Two-electron density-matrix bounds for dithioglyoxal (SCHCHS), (12e, 12o)

The model geometry is planar C2h, with these bond lengths in Å: C1–S1, C2–S2 1.62; C1–C2 1.46; C1–H1, C2–H2 1.10. Angles: S1–C1–C2 123°, H1–C1–C2 115°. Dihedral: S1–C1–C2–S2 180°. H is the Coulomb Hamiltonian of 12 electrons in the 12 natural orbitals of a ¹Ag CASSCF/def2-SVP solution, with 17 inner orbitals (8 ag, 1 bg, 1 au, 7 bu) kept full. This finite model is defined by its integrals in double precision, and its lower bounds say nothing about the continuum.

Orbitals (C2h labels; main atomic weights):
1 (bu): σ(C–H); H 1s 36%, C 2p 32%, C 2s 27%
2 (ag): σ(C–H); H 1s 40%, C 2p 31%
3 (bu): σ(C–S); S 3p 45%, C 2p 42%
4 (ag): σ(C–S); S 3p 46%, C 2p 41%
5 (au): π(C–S, C–C); C 2p 60%, S 3p 39%
6 (bg): π(C–S); S 3p 72%, C 2p 27%
7 (au): π*(C–S); S 3p 60%, C 2p 40%
8 (bg): π*(C–S, C–C); C 2p 72%, S 3p 27%
9 (bu): σ*(C–S); S 3p 44%, C 2s 21%, C 2p 19%
10 (ag): σ*(C–S); S 3p 36%, C 2s 27%, C 2p 21%
11 (bu): σ*(C–H); H 1s 58%, C 2p 24%
12 (ag): σ*(C–H); H 1s 45%, C 2p 41%

The determinant Φ with occupations |222222000000⟩ lies at −871.5894 hartree. E is H's lowest singlet eigenvalue, in millihartree (mEh) from there, and −E will be called the correlation energy. How closely does each positivity condition bound E, and what does it forbid?

Energy bounds are rounded outwards (lower ones down, upper ones up). The gaps and percentages that follow come from the printed numbers, and are rounded down where marked ≥.

⟨H⟩ is linear in the one- and two-electron density matrices (the moments), so its minimum under conditions that every state obeys is a lower bound, here certified in interval arithmetic. The minimizing moments are called the optimum. With annihilators a, occupations n = a†a and their total N, ⟨B†B⟩ ≥ 0 for any linear combination B of monomials aa (D), a†a† (Q) or a†a (G). For aaa (T1) or a†aa (T2), the three-electron terms cancel in ⟨B†B + BB†⟩ ≥ 0. The moments are spin-invariant, and obey the sum rules ⟨X(N − 12)⟩ = ⟨XS_z⟩ = 0 for X = 1 or a†a. So the 12 electrons form 21 singlet and 45 triplet pairs, as do the 12 holes. The 1,446 distinct moments fill blocks of these sizes.
operators | Ag | Bg | Au | Bu
D, Q, spin 0 | 26 | 16 | 16 | 20
D, Q, spin 1 | 14 | 16 | 16 | 20
G, spin 0 | 40 | 32 | 32 | 40
G, spin 1 | 40 | 32 | 32 | 40
T1, spin 1/2 | 148 | 138 | 138 | 148
T1, spin 3/2 | 52 | 58 | 58 | 52
T2, spin 1/2 | 448 | 416 | 416 | 448
T2, spin 3/2 | 200 | 196 | 196 | 200

H couples Φ by V = 74 mEh to a function with occupations |222220200000⟩ that lies Δ = 388 above it, so those two alone reach about Δ/2 − √(V² + Δ²/4) = −14. Full CI (57,008 ¹Ag functions) gives a state Ψ with the leading weights |222222000000⟩ 0.867, |222220200000⟩ 0.029, |222211110000⟩ 0.028, |222202200000⟩ 0.0067, |222202020000⟩ 0.0055, |112222000011⟩ 0.0039 and occupations 1.980, 1.979, 1.976, 1.973, 1.925, 1.886, 0.124, 0.066, 0.026, 0.025, 0.020, 0.019. Ψ proves E ≤ −159.778 and is numerically exact, so a lower bound's gap to that is its own slack. Among cheaper upper bounds, CISD (193 functions) gives −144.1, CISDT (1,523 functions) gives −145.1 and CISDTQ (7,174 functions) gives −158.96.

In the ladder, Pauli caps each spin orbital at one electron. An eigenvalue is the least value of a condition's mean square over B with coefficients of norm 1, and the last column has those below −10⁻⁵ of the next two conditions, at each optimum.
conditions | E ≥ | gap | gap over −E | seconds | eigenvalues
D | −10369 | 10209.222 | 6390% | 1.2 | Q −4.9, G −30
D+Pauli | −7250 | 7090.222 | 4438% | 1.1 | Q −1.0, G −9.9
DQ | −3887 | 3727.222 | 2333% | 1.2 | G −5.0, T1 −0.50
DG | −186.2 | 26.422 | 17% | 1.6 | Q −0.039, T1 −0.039
DQG | −180.9 | 21.122 | 13% | 1.8 | T1 −0.012, T2 −0.017
DQG+T1 | −166.80 | 7.022 | 4.4% | 4.7 | T2 −0.0059
DQG+T2 | −160.530 | 0.752 | 0.47% | 43 | T1 −0.00002
DQG+T1+T2 | −160.528 | 0.750 | 0.47% | 42 | –

D alone lets orbital 2 [σ(C–H)] hold 3.65 electrons, and Pauli closes 31% of the D gap.

The D+Pauli optimum violates Q, for example on orbitals 1 [σ(C–H)] and 3 [σ(C–S)]. For B = a†₁↑a†₃↑, B†B = (1−n₁↑)(1−n₃↑) = 1 − n₁↑ − n₃↑ + n₁↑n₃↑ has the rounded mean 0.000 in Ψ, but −0.959 in that optimum. In all, Q closes 47% of the D+Pauli gap. Imposing this inequality alone gives E ≥ −7139, or 3.3% of the gain from Q. All of Q on these 2 orbitals gives E ≥ −7114, or 4.0% of that gain.

The DQ optimum violates G, for example on orbitals 7 [π*(C–S)] and 8 [π*(C–S, C–C)]. For B = a†₇↑a₈↑, B†B = (1−n₇↑)n₈↑ = n₈↑ − n₇↑n₈↑ has the mean 0.030 in Ψ, but −1.927 in that optimum. In all, G closes 99.4% of the DQ gap. Imposing this inequality alone gains next to nothing. All of G on these 2 orbitals gives E ≥ −3883, or 0.1% of the gain from G.

The DG optimum violates Q, for example on orbitals 4 [σ(C–S)], 6 [π(C–S)] and 7 [π*(C–S)]. Take B₁ = a†₇↑a†₇↓, B₂ = a†₆↑a†₆↓ and B₃ = a†₄↑a†₄↓.
rounded mean of | Ψ | DG
B₁†B₁ = (1−n₇↑)(1−n₇↓) = 1 − n₇↑ − n₇↓ + n₇↑n₇↓ | 0.916 | 0.907
B₂†B₂ = (1−n₆↑)(1−n₆↓) = 1 − n₆↑ − n₆↓ + n₆↑n₆↓ | 0.035 | 0.050
B₃†B₃ = (1−n₄↑)(1−n₄↓) = 1 − n₄↑ − n₄↓ + n₄↑n₄↓ | 0.003 | 0.003
B₁†B₂ = a₇↓a₇↑a†₆↑a†₆↓ = a†₆↑a†₆↓a₇↓a₇↑ | −0.168 | −0.214
B₁†B₃ = a₇↓a₇↑a†₄↑a†₄↓ = a†₄↑a†₄↓a₇↓a₇↑ | −0.005 | −0.007
B₂†B₃ = a₆↓a₆↑a†₄↑a†₄↓ = a†₄↑a†₄↓a₆↓a₆↑ | 0.002 | −0.011
For B = B₁ + 3B₂ + 3B₃, the last column gives ⟨B†B⟩ = 0.907 + 9×0.050 + 9×0.003 − 6×0.214 − 6×0.007 − 18×0.011 = −0.140, against 0.256 in Ψ. In all, Q closes 20% of the DG gap. Imposing this 3×3 block alone gains next to nothing. All of Q on these 3 orbitals gains next to nothing.

The DQG optimum violates T1, for example on orbitals 5 [π(C–S, C–C)], 7 [π*(C–S)] and 8 [π*(C–S, C–C)]. For B = a₈↑a₇↑a₅↑ (braces are anticommutators), {B†, B} = n₅↑n₇↑n₈↑ + (1−n₅↑)(1−n₇↑)(1−n₈↑) = 1 − n₅↑ − n₇↑ − n₈↑ + n₅↑n₇↑ + n₅↑n₈↑ + n₇↑n₈↑ has the mean 0.001 in Ψ, but −0.004 in that optimum. In all, T1 closes 67% of the DQG gap. Imposing this inequality alone gains next to nothing. All of T1 on these 3 orbitals gains next to nothing.

The DQG optimum violates T2, for example on orbitals 5 [π(C–S, C–C)], 6 [π(C–S)] and 8 [π*(C–S, C–C)]. Take B₁ = a†₅↓a₈↑a₆↑ and B₂ = a†₆↓a₈↑a₅↑.
rounded mean of | Ψ | DQG
{B₁†, B₁} = (1−n₅↓)n₆↑n₈↑ + n₅↓(1−n₆↑)(1−n₈↑) = n₅↓ − n₅↓n₆↑ − n₅↓n₈↑ + n₆↑n₈↑ | 0.0403 | 0.0597
{B₂†, B₂} = n₅↑(1−n₆↓)n₈↑ + (1−n₅↑)n₆↓(1−n₈↑) | 0.0148 | 0.0027
{B₁†, B₂} = −[n₈↑ + (1−n₈↑)]a†₆↑a†₆↓a₅↓a₅↑ = −a†₆↑a†₆↓a₅↓a₅↑ | −0.0187 | −0.0215
In the last column the cross term's size exceeds the Cauchy–Schwarz limit √(0.0597×0.0027) = 0.0127. For B = B₁ + 2B₂, ⟨B†B + BB†⟩ = 0.0597 + 4×0.0027 − 4×0.0215 = −0.0155, against 0.0247 in Ψ. In all, T2 closes 96% of the DQG gap. Imposing this 2×2 block alone gains next to nothing. All of T2 on these 3 orbitals gains next to nothing.

T2 closes 89% of the DQG+T1 gap. Its eigenvalue −0.0059 at that optimum belongs to B = 0.31 a†₈↓a₇↓a₇↑ − 0.23 a†₆↓a₇↑a₅↓ − 0.23 n₅↑a₈↑ − 0.21 n₆↑a₈↑ + 0.21 a†₇↓a₈↓a₇↑ + …

The optima's moments, here and above, are uncertified. In this selection, n with no arrow counts both spins, and S is an orbital's spin.
rounded mean of | Ψ | DQG+T1+T2 | DQG+T1 | DQG | DQ
n₁ | 1.980 | 1.980 | 1.978 | 1.975 | 1.000
n₂ | 1.979 | 1.979 | 1.976 | 1.974 | 1.000
n₃ | 1.976 | 1.975 | 1.973 | 1.973 | 1.000
n₄ | 1.973 | 1.973 | 1.967 | 1.969 | 1.000
n₅ | 1.925 | 1.925 | 1.925 | 1.918 | 1.000
n₆ | 1.886 | 1.885 | 1.877 | 1.852 | 1.000
n₇ | 0.124 | 0.125 | 0.140 | 0.156 | 1.000
n₈ | 0.066 | 0.066 | 0.067 | 0.075 | 1.000
n₉ | 0.026 | 0.026 | 0.028 | 0.030 | 1.000
n₁₀ | 0.025 | 0.026 | 0.027 | 0.029 | 1.000
n₁₁ | 0.020 | 0.021 | 0.022 | 0.024 | 1.000
n₁₂ | 0.019 | 0.020 | 0.020 | 0.023 | 1.000
a†₇↑a†₇↓a₆↓a₆↑ | −0.168 | −0.170 | −0.177 | −0.213 | 0.247
a†₇↑a†₇↓a₅↓a₅↑ | −0.083 | −0.082 | −0.084 | −0.084 | −0.279
a†₈↑a†₈↓a₅↓a₅↑ | −0.078 | −0.078 | −0.081 | −0.113 | 0.247
S₇·S₈ | −0.021 | −0.021 | −0.018 | −0.016 | 1.584
S₅·S₆ | −0.021 | −0.021 | −0.018 | −0.014 | 1.584

So −160.528 ≤ E ≤ −159.778. CISD provably holds at least 144.1/180.9 ≥ 79.6% of the correlation energy by DQG, and 144.1/160.528 ≥ 89.7% by DQG+T1+T2.